C₂¹⁰⁺ at a bond length of 0.7, lowest ³Σu⁺ state: a two-sided bound from Temple's inequality, with a James–Coolidge function

Electrons 1 and 2 move around two fixed nuclei on the z axis: A, of charge 6, at z = −0.35, and B, of charge 6, at z = 0.35. Electron 1's distances from them are a₁ and b₁, electron 2's are a₂ and b₂, u is the distance between the electrons, and ∇ acts on the coordinates of both. E is the lowest level that is unchanged by rotations about the axis and by reflections in planes through it, is odd in z, and is antisymmetric in 1 and 2. In atomic units, without the constant Coulomb energy between A and B,
  H = −∇²/2 + V, with V = −6/a₁ − 6/a₂ − 6/b₁ − 6/b₂ + 1/u.
The task is to bound E from both sides, without a basis set. Proved bounds are rounded outwards at each step, starting from unrounded values, and the window comes from the printed bounds.

Use the prolate spheroidal coordinates λ₁ = (a₁ + b₁)/0.7 and μ₁ = (a₁ − b₁)/0.7, let p₁ = λ₁² − μ₁², and likewise for electron 2, so that V = 1/u − 240λ₁/(7p₁) − 240λ₂/(7p₂). The state is a function of λ₁, μ₁, λ₂, μ₂ and u that is antisymmetric in 1 and 2, and odd when μ₁ and μ₂ both change sign. With Δ = ∇²,
  |∇λ₁|² = 400(λ₁² − 1)/(49p₁), |∇μ₁|² = 400(1 − μ₁²)/(49p₁), |∇u|² = 2, Δλ₁ = 800λ₁/(49p₁), Δμ₁ = −800μ₁/(49p₁), Δu = 4/u,
  ∇λ₁·∇u = (λ₁(p₁ − λ₂² − μ₂² + 400u²/49) + 2λ₂μ₁μ₂)/(2up₁),
  ∇μ₁·∇u = −(μ₁(−p₁ − λ₂² − μ₂² + 400u²/49) + 2λ₁λ₂μ₂)/(2up₁),
and likewise with 1 and 2 exchanged. The other products of gradients are 0.

Let E₁ be the next level among states of this form. On these states (H − E)(H − E₁) ≥ 0, as no level lies between. For a trial state with mean ⟨H⟩ < E₁ and variance σ² = ⟨H²⟩ − ⟨H⟩², that gives
  ⟨H⟩ − σ²/(E₁ − ⟨H⟩) ≤ E ≤ ⟨H⟩ (Temple's inequality).
E₁ may be replaced by a proved lower bound that is still above ⟨H⟩, but not by a variational estimate, which is too high. So first bound E₁ from below.

Leaving out the repulsion can only lower each level, and leaves sums of two orbital energies. The two orbitals have opposite angular momenta about the axis, and a larger angular momentum costs more. The lowest such state of this form is 1σg1σu, and every other is at least as high as 1σg2σu, 2σg1σu or 1πu1πg.

To bound the orbital energies from below, let T = (k² − ∇²)/2 for one electron, and let −U be its attraction to the nuclei. By the Birman–Schwinger principle, it has as many levels below −k²/2 as kT⁻¹U has eigenvalues above k. For one nucleus of charge Z, that operator's eigenvalues are Z/n, and its eigenfunctions are the Sturmians of shell n, which are hydrogen-like orbitals that all have the exponent k. Keep the shells n ≤ N on each nucleus, and raise its other eigenvalues to Z/(N + 1). The result is the constant 12/(N + 1) plus an operator of finite rank, whose eigenvalues come from the Sturmians' overlaps, such as (1 + kR) exp(−kR) for two 1s Sturmians a distance R apart. Solving for k, separately for each parity in x, y and z, gives these lower bounds:
  orbital | N = 1 | N = 2 | N = 3
  1σg | −40.87 | −32.90 | −30.04
  2σg | −18.01 | −14.68 | −12.73
  1σu | −40.14 | −31.34 | −27.79
  1πu | −18.01 | −13.71 | −12.70
  2σu | −18.01 | −12.31 | −10.24
  1πg | −18.01 | −11.08 | −9.07
Those for N = 3 were verified in interval arithmetic. They give −40.28 for 1σg2σu, −40.52 for 2σg1σu and −21.77 for 1πu1πg, which proves E₁ ≥ −40.52.

Now take ψ = P exp(−S), with P a polynomial and S = α(λ₁ + λ₂). Then
  Hψ = (WP + ∇S·∇P − ΔP/2) exp(−S), with W = V + ΔS/2 − |∇S|²/2.
If every term of P has a factor 1 + u/2 or u², the term P/u cancels from Hψ, which simplifies the integrals, though a triplet's exact cusp would need 1 + u/4. The variance is the mean square of Hψ/ψ − ⟨H⟩, the deviation of the local energy. The tables of regions show where that is large, but do not steer the search. Each round screens the unused terms in a fixed list of 48, with rough integrals and exponents. It shortlists the three that look best and, at random, up to three that look poorer, optimizes these more accurately, and keeps whichever gives the least σ². From round 4 on, it also keeps the runner-up, not counting near-ties, if that cuts σ² by a further 12% or so. For each state that is kept, P is optimized again after S is rounded. These rounds are only computed, and the last state is then treated rigorously.

Start with S = 2.5(λ₁ + λ₂) and P = (1 + u/2)(μ₁ − μ₂).
Then ⟨H⟩ ≈ −48.0 and σ² ≈ 160. Temple's correction is about 160/7.5 ≈ 21.

Round 1. Of five regions, which may overlap, these have the largest shares of the variance:
  region | probability | share of σ² | mean deviation there
  an electron within 0.05 of a nucleus | 3% | 42% | −34
  an electron over 0.5 from both nuclei | 10% | 5% | within ±0.5
  μ₁μ₂ < −0.4 | 32% | 57% | −10
With the parameters that minimize σ² for each shortlisted term:
  term | its coefficient | ⟨H⟩ | σ²
  u²(μ₁²μ₂ − μ₁μ₂²) | −6.7 | −50.83 | 38.9
  (1 + u/2)(λ₁λ₂μ₁²μ₂ − λ₁λ₂μ₁μ₂²) | −1.9 | −50.04 | 90.5
  u²(μ₁³ − μ₂³) | 3.4 | −50.50 | 46.4
  (1 + u/2)(λ₂²μ₁²μ₂ − λ₁²μ₁μ₂²) | −0.82 | −50.18 | 97.0
  u²(λ₂μ₁²μ₂ − λ₁μ₁μ₂²) | −5.2 | −50.62 | 51.1
  u²(λ₁μ₁²μ₂ − λ₂μ₁μ₂²) | −6.4 | −50.43 | 54.3
Keep u²(μ₁²μ₂ − μ₁μ₂²). Rounded, S = 2.8(λ₁ + λ₂) and P = (1 + u/2)(μ₁ − μ₂) − 7u²(μ₁²μ₂ − μ₁μ₂²).
Then ⟨H⟩ ≈ −50.80 and σ² ≈ 39. Temple's correction is about 39/10 ≈ 3.9.

Round 2. Of five regions, which may overlap, these have the largest shares of the variance:
  region | probability | share of σ² | mean deviation there
  an electron within 0.05 of a nucleus | 5% | 13% | −4
  an electron over 0.5 from both nuclei | 7% | 10% | −1
  μ₁μ₂ < −0.4 | 68% | 28% | 0.8
With the parameters that minimize σ² for each shortlisted term:
  term | its coefficient | ⟨H⟩ | σ²
  u²(μ₁³ − μ₂³) | 2.2 | −51.20 | 20.1
  (1 + u/2)(λ₁²μ₁ − λ₂²μ₂) | 0.30 | −51.02 | 33.0
  (1 + u/2)(μ₁²μ₂ − μ₁μ₂²) | −0.80 | −50.82 | 33.9
  u²(λ₂μ₁²μ₂ − λ₁μ₁μ₂²) | 1.3 | −50.86 | 38.3
  (1 + u/2)(λ₁²μ₁³ − λ₂²μ₂³) | 0.47 | −51.19 | 21.7
  u²(λ₁μ₁³ − λ₂μ₂³) | 2.0 | −51.18 | 20.6
Keep u²(μ₁³ − μ₂³). Rounded, S = 2.8(λ₁ + λ₂) and P = (1 + u/2)(μ₁ − μ₂) − 4u²(μ₁²μ₂ − μ₁μ₂²) + 2u²(μ₁³ − μ₂³).
Then ⟨H⟩ ≈ −51.19 and σ² ≈ 21. Temple's correction is about 21/11 ≈ 1.9.

Round 3. Of five regions, which may overlap, these have the largest shares of the variance:
  region | probability | share of σ² | mean deviation there
  an electron within 0.05 of a nucleus | 5% | 16% | −1
  an electron over 0.5 from both nuclei | 7% | 11% | −1
  μ₁μ₂ < −0.4 | 62% | 31% | −0.1
With the parameters that minimize σ² for each shortlisted term:
  term | its coefficient | ⟨H⟩ | σ²
  (1 + u/2)(λ₁²λ₂μ₁ − λ₁λ₂²μ₂) | 0.35 | −51.30 | 14.3
  u⁴(μ₁ − μ₂) | −0.58 | −51.22 | 19.5
  (1 + u/2)(λ₂μ₁²μ₂ − λ₁μ₁μ₂²) | −0.63 | −51.27 | 15.1
One more, within 2% of the best, is left out of the table.
Keep (1 + u/2)(λ₁²λ₂μ₁ − λ₁λ₂²μ₂). Rounded, S = 3(λ₁ + λ₂) and P = (1 + u/2)(μ₁ − μ₂ + 0.35(λ₁²λ₂μ₁ − λ₁λ₂²μ₂)) − 7u²(μ₁²μ₂ − μ₁μ₂²) + 3u²(μ₁³ − μ₂³).
Then ⟨H⟩ ≈ −51.29 and σ² ≈ 15. Temple's correction is about 15/11 ≈ 1.4.

Round 4. Of five regions, which may overlap, these have the largest shares of the variance:
  region | probability | share of σ² | mean deviation there
  an electron within 0.05 of a nucleus | 5% | 12% | −2
  an electron over 0.5 from both nuclei | 8% | 7% | −0.7
  μ₁μ₂ < −0.4 | 60% | 39% | −0.1
With the parameters that minimize σ² for each shortlisted term:
  term | its coefficient | ⟨H⟩ | σ²
  (1 + u/2)(λ₂μ₁²μ₂ − λ₁μ₁μ₂²) | −0.76 | −51.34 | 10.8
  (1 + u/2)(λ₂³μ₁ − λ₁³μ₂) | no gain (meaning under about 1%)
  (1 + u/2)(λ₁λ₂μ₁²μ₂ − λ₁λ₂μ₁μ₂²) | −0.81 | −51.32 | 11.4
  (1 + u/2)(λ₁²μ₁²μ₂ − λ₂²μ₁μ₂²) | −0.20 | −51.30 | 14.0
One more, within 2% of the best, is left out of the table.
Keep (1 + u/2)(λ₂μ₁²μ₂ − λ₁μ₁μ₂²). Rounded, S = 3(λ₁ + λ₂) and P = (1 + u/2)(μ₁ − μ₂ + 0.4(λ₁²λ₂μ₁ − λ₁λ₂²μ₂) − 0.8(λ₂μ₁²μ₂ − λ₁μ₁μ₂²)) − 5u²(μ₁²μ₂ − μ₁μ₂²) + 4u²(μ₁³ − μ₂³).
Then ⟨H⟩ ≈ −51.33 and σ² ≈ 11. Temple's correction is about 11/11 ≈ 1.0.

Round 5. Of five regions, which may overlap, these have the largest shares of the variance:
  region | probability | share of σ² | mean deviation there
  an electron within 0.05 of a nucleus | 5% | 12% | −2
  an electron over 0.5 from both nuclei | 8% | 9% | −0.5
  μ₁μ₂ < −0.4 | 60% | 42% | −0.3
With the parameters that minimize σ² for each shortlisted term:
  term | its coefficient | ⟨H⟩ | σ²
  (1 + u/2)(μ₁³ − μ₂³) | 0.66 | −51.38 | 7.79
  (1 + u/2)(λ₂²μ₁²μ₂ − λ₁²μ₁μ₂²) | no gain
  (1 + u/2)(λ₁λ₂μ₁³ − λ₁λ₂μ₂³) | 0.50 | −51.38 | 7.98
  (1 + u/2)(λ₁μ₁⁴μ₂ − λ₂μ₁μ₂⁴) | no gain
One more, within 2% of the best, is left out of the table.
Keep (1 + u/2)(μ₁³ − μ₂³). Rounded, S = 2.9(λ₁ + λ₂) and P = (1 + u/2)(μ₁ − μ₂ + 0.4(λ₁²λ₂μ₁ − λ₁λ₂²μ₂) − 1.3(λ₂μ₁²μ₂ − λ₁μ₁μ₂²) + 0.6(μ₁³ − μ₂³)) − 6u²(μ₁²μ₂ − μ₁μ₂²) + 3u²(μ₁³ − μ₂³).
Then ⟨H⟩ ≈ −51.39 and σ² ≈ 8.0. Temple's correction is about 8.0/11 ≈ 0.73.

Round 6. With the parameters that minimize σ² for each shortlisted term:
  term | its coefficient | ⟨H⟩ | σ²
  u²(μ₁³μ₂² − μ₁²μ₂³) | 4.4 | −51.42 | 4.68
  (1 + u/2)(λ₁²μ₁³ − λ₂²μ₂³) | no gain
  u²(μ₁⁴μ₂ − μ₁μ₂⁴) | −4.2 | −51.42 | 4.32
  (1 + u/2)(μ₁⁴μ₂³ − μ₁³μ₂⁴) | −1.4 | −51.43 | 4.09
The table's best two together give σ² ≈ 3.20.
Keep (1 + u/2)(μ₁⁴μ₂³ − μ₁³μ₂⁴) and u²(μ₁⁴μ₂ − μ₁μ₂⁴). Rounded, S = 2.7(λ₁ + λ₂) and P = (1 + u/2)(μ₁ − μ₂ + 0.26(λ₁²λ₂μ₁ − λ₁λ₂²μ₂) − 1.7(λ₂μ₁²μ₂ − λ₁μ₁μ₂²) + 0.9(μ₁³ − μ₂³) − (μ₁⁴μ₂³ − μ₁³μ₂⁴)) − 0.5u²(μ₁²μ₂ − μ₁μ₂²) + 0.8u²(μ₁³ − μ₂³) − 2u²(μ₁⁴μ₂ − μ₁μ₂⁴).
Then ⟨H⟩ ≈ −51.43 and σ² ≈ 3.2. Temple's correction is about 3.2/11 ≈ 0.29.

Round 7. Of five regions, which may overlap, these have the largest shares of the variance:
  region | probability | share of σ² | mean deviation there
  an electron within 0.05 of a nucleus | 5% | 13% | −0.3
  an electron over 0.5 from both nuclei | 9% | 14% | 0.9
  μ₁μ₂ < −0.4 | 60% | 34% | −0.4
With the parameters that minimize σ² for each shortlisted term:
  term | its coefficient | ⟨H⟩ | σ²
  u³(μ₁ − μ₂) | −1.6 | −51.45 | 2.33
  u⁴(μ₁ − μ₂) | −1.2 | −51.45 | 2.41
  (1 + u/2)(λ₂μ₁³μ₂² − λ₁μ₁²μ₂³) | 0.67 | −51.45 | 2.46
  (1 + u/2)(μ₁⁴μ₂ − μ₁μ₂⁴) | no gain
Keep u³(μ₁ − μ₂). Rounded, S = 2.7(λ₁ + λ₂) and P = (1 + u/2)(μ₁ − μ₂ + 0.35(λ₁²λ₂μ₁ − λ₁λ₂²μ₂) − 1.8(λ₂μ₁²μ₂ − λ₁μ₁μ₂²) + 0.9(μ₁³ − μ₂³) − 0.9(μ₁⁴μ₂³ − μ₁³μ₂⁴)) − 2u²(μ₁²μ₂ − μ₁μ₂²) + 1.4u²(μ₁³ − μ₂³) − 1.6u²(μ₁⁴μ₂ − μ₁μ₂⁴) − 1.6u³(μ₁ − μ₂).
Then ⟨H⟩ ≈ −51.45 and σ² ≈ 2.4. Temple's correction is about 2.4/11 ≈ 0.22.

Round 8. With the parameters that minimize σ² for each shortlisted term:
  term | its coefficient | ⟨H⟩ | σ²
  u²(μ₁³μ₂² − μ₁²μ₂³) | −0.77 | −51.45 | 2.29
  (1 + u/2)(λ₂²μ₁²μ₂ − λ₁²μ₁μ₂²) | 0.66 | −51.47 | 1.65
  (1 + u/2)(μ₁²μ₂ − μ₁μ₂²) | −1.3 | −51.47 | 1.51
  u²(λ₂μ₁³ − λ₁μ₂³) | −0.46 | −51.45 | 2.27
  (1 + u/2)(λ₂μ₁⁴μ₂ − λ₁μ₁μ₂⁴) | 0.098 | −51.45 | 2.30
  (1 + u/2)(λ₁μ₁²μ₂ − λ₂μ₁μ₂²) | −0.69 | −51.47 | 1.58
Keep (1 + u/2)(μ₁²μ₂ − μ₁μ₂²). Rounded, S = 2.6(λ₁ + λ₂) and P = (1 + u/2)(μ₁ − μ₂ + 0.28(λ₁²λ₂μ₁ − λ₁λ₂²μ₂) − 0.9(λ₂μ₁²μ₂ − λ₁μ₁μ₂²) + μ₁³ − μ₂³ − 0.9(μ₁⁴μ₂³ − μ₁³μ₂⁴) − 1.3(μ₁²μ₂ − μ₁μ₂²)) − 1.6u²(μ₁²μ₂ − μ₁μ₂²) + u²(μ₁³ − μ₂³) − 2u²(μ₁⁴μ₂ − μ₁μ₂⁴) − 1.5u³(μ₁ − μ₂).
Then ⟨H⟩ ≈ −51.47 and σ² ≈ 1.5. Temple's correction is about 1.5/11 ≈ 0.14.

Round 9. Of five regions, which may overlap, these have the largest shares of the variance:
  region | probability | share of σ² | mean deviation there
  an electron within 0.05 of a nucleus | 5% | 12% | 0.4
  an electron over 0.5 from both nuclei | 9% | 23% | 0.5
  μ₁μ₂ < −0.4 | 61% | 36% | −0.1
With the parameters that minimize σ² for each shortlisted term:
  term | its coefficient | ⟨H⟩ | σ²
  (1 + u/2)(μ₁³μ₂² − μ₁²μ₂³) | 0.52 | −51.47 | 1.35
  (1 + u/2)(λ₁μ₁³ − λ₂μ₂³) | 0.29 | −51.48 | 1.30
  (1 + u/2)(λ₁μ₁³μ₂² − λ₂μ₁²μ₂³) | 0.56 | −51.48 | 1.24
  u²(μ₁³μ₂² − μ₁²μ₂³) | no gain
Keep (1 + u/2)(λ₁μ₁³μ₂² − λ₂μ₁²μ₂³). Rounded, S = 2.55(λ₁ + λ₂) and P = (1 + u/2)(μ₁ − μ₂ + 0.21(λ₁²λ₂μ₁ − λ₁λ₂²μ₂) − 0.7(λ₂μ₁²μ₂ − λ₁μ₁μ₂²) + 0.9(μ₁³ − μ₂³) − 0.7(μ₁⁴μ₂³ − μ₁³μ₂⁴) − 1.5(μ₁²μ₂ − μ₁μ₂²) + 0.6(λ₁μ₁³μ₂² − λ₂μ₁²μ₂³)) + 0.1u²(μ₁²μ₂ − μ₁μ₂²) + 0.9u²(μ₁³ − μ₂³) − 2u²(μ₁⁴μ₂ − μ₁μ₂⁴) − u³(μ₁ − μ₂).
Then ⟨H⟩ ≈ −51.47 and σ² ≈ 1.3. Temple's correction is about 1.3/11 ≈ 0.12.

Round 10. With the parameters that minimize σ² for each shortlisted term:
  term | its coefficient | ⟨H⟩ | σ²
  (1 + u/2)(λ₂²μ₁ − λ₁²μ₂) | 0.051 | −51.48 | 1.20
  (1 + u/2)(λ₁²μ₁²μ₂ − λ₂²μ₁μ₂²) | −0.25 | −51.48 | 1.12
  u³(μ₁³ − μ₂³) | −1.5 | −51.48 | 1.05
Two more, within 2% of the best, are left out of the table.
Keep u³(μ₁³ − μ₂³). Rounded, S = 2.5(λ₁ + λ₂) and P = (1 + u/2)(μ₁ − μ₂ + 0.17(λ₁²λ₂μ₁ − λ₁λ₂²μ₂) − 0.6(λ₂μ₁²μ₂ − λ₁μ₁μ₂²) + 0.8(μ₁³ − μ₂³) − 0.7(μ₁⁴μ₂³ − μ₁³μ₂⁴) − 1.5(μ₁²μ₂ − μ₁μ₂²) + 0.6(λ₁μ₁³μ₂² − λ₂μ₁²μ₂³)) + 0.6u²(μ₁²μ₂ − μ₁μ₂²) + 1.9u²(μ₁³ − μ₂³) − 2.5u²(μ₁⁴μ₂ − μ₁μ₂⁴) − 0.8u³(μ₁ − μ₂) − 1.5u³(μ₁³ − μ₂³).
Then ⟨H⟩ ≈ −51.48 and σ² ≈ 1.1. Temple's correction is about 1.1/11 ≈ 0.10.

Round 11. Of five regions, which may overlap, these have the largest shares of the variance:
  region | probability | share of σ² | mean deviation there
  an electron within 0.05 of a nucleus | 5% | 14% | 0.1
  an electron over 0.5 from both nuclei | 9% | 24% | 0.5
  μ₁μ₂ < −0.4 | 61% | 29% | −0.1
With the parameters that minimize σ² for each shortlisted term:
  term | its coefficient | ⟨H⟩ | σ²
  u²(μ₁ − μ₂) | −0.94 | −51.480 | 0.899
  u³(λ₂μ₁ − λ₁μ₂) | 0.22 | −51.479 | 1.02
  (1 + u/2)(λ₁μ₁³ − λ₂μ₂³) | 0.19 | −51.481 | 0.943
  (1 + u/2)(λ₂²μ₁²μ₂ − λ₁²μ₁μ₂²) | 0.13 | −51.480 | 1.04
  (1 + u/2)(μ₁⁴μ₂ − μ₁μ₂⁴) | −0.27 | −51.480 | 0.944
The table's best two together give σ² ≈ 0.774.
Keep u²(μ₁ − μ₂) and (1 + u/2)(λ₁μ₁³ − λ₂μ₂³). Rounded, S = 2.5(λ₁ + λ₂) and P = (1 + u/2)(μ₁ − μ₂ + 0.13(λ₁²λ₂μ₁ − λ₁λ₂²μ₂) − 0.5(λ₂μ₁²μ₂ − λ₁μ₁μ₂²) + 0.54(μ₁³ − μ₂³) − 0.6(μ₁⁴μ₂³ − μ₁³μ₂⁴) − 1.5(μ₁²μ₂ − μ₁μ₂²) + 0.5(λ₁μ₁³μ₂² − λ₂μ₁²μ₂³) + 0.2(λ₁μ₁³ − λ₂μ₂³)) + 0.7u²(μ₁²μ₂ − μ₁μ₂²) + 2.2u²(μ₁³ − μ₂³) − 2.6u²(μ₁⁴μ₂ − μ₁μ₂⁴) + 0.3u³(μ₁ − μ₂) − 2.2u³(μ₁³ − μ₂³) − u²(μ₁ − μ₂).
Then ⟨H⟩ ≈ −51.482 and σ² ≈ 0.80. Temple's correction is about 0.80/11 ≈ 0.073.
One more round still finds a gain, but only 11 rounds were planned, so stop here.

For the last state kept, Neumann's expansion of 1/u reduces the integrals to one dimension, where they were enclosed in interval arithmetic. One term of (Hψ)² has a factor 1/u², which that expansion can't treat. It is the square of a vector's component along the line between the electrons, and where they are close it was bounded by the whole vector's square, which adds a little to the variance. The result is ⟨H⟩ ≈ −51.48209 and σ² ≤ 0.808. Temple's correction is at most 0.808/10.9 ≤ 0.0742, which proves −51.5563 ≤ E ≤ −51.4820, a window of 0.074.